Spin conditions in density-matrix bounds: HNF with N–F at 1.9 Å, (5e, 5o)

The model geometry is Cs, with these bond lengths in Å: N–F 1.34; N–H 1.04. Angle: H–N–F 101°. From there N–F is set to 1.9 Å, the pieces moving rigidly. H is the Coulomb Hamiltonian of 5 electrons in the 5 natural orbitals of a ²A″ CASSCF/def2-SVP solution, with 6 inner orbitals (5 a′, 1 a″) kept full. This finite model is defined by its integrals in double precision, and its lower bounds say nothing about the continuum.

Orbitals (Cs labels; main atomic weights):
1 (a′): σ(N–H); N 2p 56%, H 1s 37%
2 (a′): σ(N–F); F 2p 59%, N 2p 41%
3 (a″): N 2pπ
4 (a′): σ*(N–F); N 2p 58%, F 2p 39%
5 (a′): σ*(N–H); H 1s 58%, N 2p 28%

The determinant Φ with occupations |22100⟩ and unpaired spins up lies at −154.1024 hartree. E is H's lowest doublet eigenvalue, in millihartree (mEh) from there, and −E will be called the correlation energy. How much does each way of imposing the spin tighten the lower bound, and can the bounds order the doublet and the quartet of this H?

Energy bounds are rounded outwards (lower ones down, upper ones up). The gaps and percentages that follow come from the printed numbers.

⟨H⟩ is linear in the one- and two-electron density matrices (the moments), so its minimum under conditions that every state obeys is a lower bound, here certified in interval arithmetic. The minimizing moments are called the optimum. With annihilators a, occupations n = a†a and their total N, ⟨B†B⟩ ≥ 0 for any linear combination B of monomials aa (D), a†a† (Q) or a†a (G). For aaa (T1) or a†aa (T2), the three-electron terms cancel in ⟨B†B + BB†⟩ ≥ 0. T2′ is ⟨B†B + CC†⟩ ≥ 0, where C is of type a†aa and B adds single annihilators to it.

Full CI (35 ²A″ functions) gives a state Ψ with the leading weights |22100⟩ 0.819, |20120⟩ 0.130, |21110⟩ 0.035, |02102⟩ 0.0087, |11111⟩ 0.0025, |12101⟩ 0.0019 and occupations 1.973, 1.698, 1.000, 0.303, 0.026. Ψ proves E ≤ −133.337 and is numerically exact, so a lower bound's gap to that is its own slack. The lowest quartet (⁴A″, led by |21110⟩ 0.983, |01112⟩ 0.011) is at most −48.541 and the lowest sextet (⁶A″, led by |11111⟩ 1.00) is at most 606.4.

With only ⟨X(N − 5)⟩ = 0, for X = 1 or a†a, every spin is admitted. ⟨X(S_z − 1/2)⟩ = 0 admits every S ≥ 1/2. ⟨S²⟩ = 3/4 can also be put on spin-averaged moments. One can also fix ⟨S²⟩ together with any S_z of the doublet. In the top component, S_z = 1/2, which is Ψ's and has 3 ↑ and 2 ↓ electrons, ⟨S₋S₊⟩ = 3/4 − 1/2×3/2 = 0, so ⟨XS₊⟩ = 0 as well.

Lower bounds on E, with gaps over the correlation energy:
imposed | moments | DQG | DQG+T1 | DQG+T1+T2′ | seconds | ⟨S²⟩ at DQG
no spin | 118 | −143.83 (7.9%) | −134.393 (0.79%) | −133.428 (0.068%) | 0.07/0.1/0.3 | 0.83
S², averaged | 118 | −143.32 (7.5%) | −134.147 (0.61%) | −133.425 (0.066%) | 0.07/0.1/0.3 | 0.75
S_z = 1/2 alone | 273 | −136.70 (2.5%) | −133.683 (0.26%) | −133.367 (0.022%) | 0.2/0.4/1.2 | 0.75
S², S_z = 1/2, S₊ | 273 | −136.64 (2.5%) | −133.677 (0.25%) | −133.359 (0.016%) | 0.2/0.3/1.2 | 0.75

The top component closes 67% of the averaged DQG gap.

With S_z = 1/2 alone, the DQG optimum breaks ⟨XS₊⟩ = 0 for X = a†₃↓a₃↑.
term of XS₊ | Ψ | that optimum
a†₁↑a†₃↓a₃↑a₁↓ | −0.001 | 0.000
a†₂↑a†₃↓a₃↑a₂↓ | −0.012 | −0.011
n₃↓ − n₃↑n₃↓ | 0.025 | 0.029
a†₃↓a†₄↑a₄↓a₃↑ | −0.012 | −0.011
a†₃↓a†₅↑a₅↓a₃↑ | −0.001 | −0.001
sum | −0.001 (0 before rounding) | 0.006

Even in the top component, the DQG optimum violates T1, for example on orbitals 1 [σ(N–H)], 3 [N 2pπ] and 5 [σ*(N–H)]. Take B₁ = a₅↓a₅↑a₃↑ and B₂ = a₅↑a₃↓a₁↑ (braces are anticommutators).
rounded mean of | Ψ | DQG
{B₁†, B₁} = n₃↑n₅↑n₅↓ + (1−n₃↑)(1−n₅↑)(1−n₅↓) = 1 − n₃↑ − n₅↑ − n₅↓ + n₃↑n₅↑ + n₃↑n₅↓ + n₅↑n₅↓ | 0.0336 | 0.0348
{B₂†, B₂} = n₁↑n₃↓n₅↑ + (1−n₁↑)(1−n₃↓)(1−n₅↑) | 0.0021 | 0.0002
{B₁†, B₂} = −[n₅↑ + (1−n₅↑)]a†₃↑a†₅↓a₃↓a₁↑ = −a†₃↑a†₅↓a₃↓a₁↑ | −0.0071 | −0.0102
In the last column the cross term's size exceeds the Cauchy–Schwarz limit √(0.0348×0.0002) = 0.0026. For B = B₁ + 3B₂, ⟨B†B + BB†⟩ = 0.0348 + 9×0.0002 − 6×0.0102 = −0.0246, against 0.0099 in Ψ. Alone, this 2×2 block gives E ≥ −136.38, closing 7.9% of the gap.

There too, the DQG optimum violates T2, for example on orbitals 1 [σ(N–H)], 3 [N 2pπ] and 5 [σ*(N–H)]. Take B₁ = a†₃↓a₅↓a₅↑ and B₂ = a†₃↑a₅↑a₁↑.
rounded mean of | Ψ | DQG
{B₁†, B₁} = (1−n₃↓)n₅↑n₅↓ + n₃↓(1−n₅↑)(1−n₅↓) = n₃↓ − n₃↓n₅↑ − n₃↓n₅↓ + n₅↑n₅↓ | 0.0336 | 0.0343
{B₂†, B₂} = n₁↑(1−n₃↑)n₅↑ + (1−n₁↑)n₃↑(1−n₅↑) | 0.0021 | 0.0003
{B₁†, B₂} = −[n₅↑ + (1−n₅↑)]a†₃↑a†₅↓a₃↓a₁↑ = −a†₃↑a†₅↓a₃↓a₁↑ | −0.0071 | −0.0102
In the last column the cross term's size exceeds the Cauchy–Schwarz limit √(0.0343×0.0003) = 0.0032. For B = B₁ + 3B₂, ⟨B†B + BB†⟩ = 0.0343 + 9×0.0003 − 6×0.0102 = −0.0242, against 0.0099 in Ψ. Alone, this 2×2 block gives E ≥ −136.25, closing 12% of the gap.

With averaged moments, the DQG optimum violates T1, for example on orbitals 2 [σ(N–F)], 3 [N 2pπ] and 4 [σ*(N–F)]. Take B₁ = a₃↑a₂↓a₂↑ and B₂ = a₄↑a₃↓a₂↑.
rounded mean of | averaged Ψ | DQG
{B₁†, B₁} = n₂↑n₂↓n₃↑ + (1−n₂↑)(1−n₂↓)(1−n₃↑) = 1 − n₂↑ − n₂↓ − n₃↑ + n₂↑n₂↓ + n₂↑n₃↑ + n₂↓n₃↑ | 0.481 | 0.484
{B₂†, B₂} = n₂↑n₃↓n₄↑ + (1−n₂↑)(1−n₃↓)(1−n₄↑) | 0.024 | 0.016
{B₁†, B₂} = [n₂↑ + (1−n₂↑)]a†₂↓a†₃↑a₄↑a₃↓ = a†₂↓a†₃↑a₄↑a₃↓ | 0.098 | 0.130
In the last column the cross term's size exceeds the Cauchy–Schwarz limit √(0.484×0.016) = 0.088. For B = B₁ − 3B₂, ⟨B†B + BB†⟩ = 0.484 + 9×0.016 − 6×0.130 = −0.152, against 0.109 in the averaged Ψ.

The quartet is bounded with averaged moments and ⟨S²⟩ = 15/4. With the top component's bounds and the two trial energies, that encloses its height above the doublet.
conditions | quartet ≥ | at least | at most
DQG | −53.28 | −53.28 − (−133.337) = 80.057 | −48.541 − (−136.64) = 88.099
DQG+T1 | −48.682 | −48.682 − (−133.337) = 84.655 | −48.541 − (−133.677) = 85.136
DQG+T1+T2′ | −48.551 | −48.551 − (−133.337) = 84.786 | −48.541 − (−133.359) = 84.818
DQG proves that the doublet is the lower of the two in these orbitals, and the last rung pins the splitting to a width of 0.032, or 0.038% of the trial energies' difference.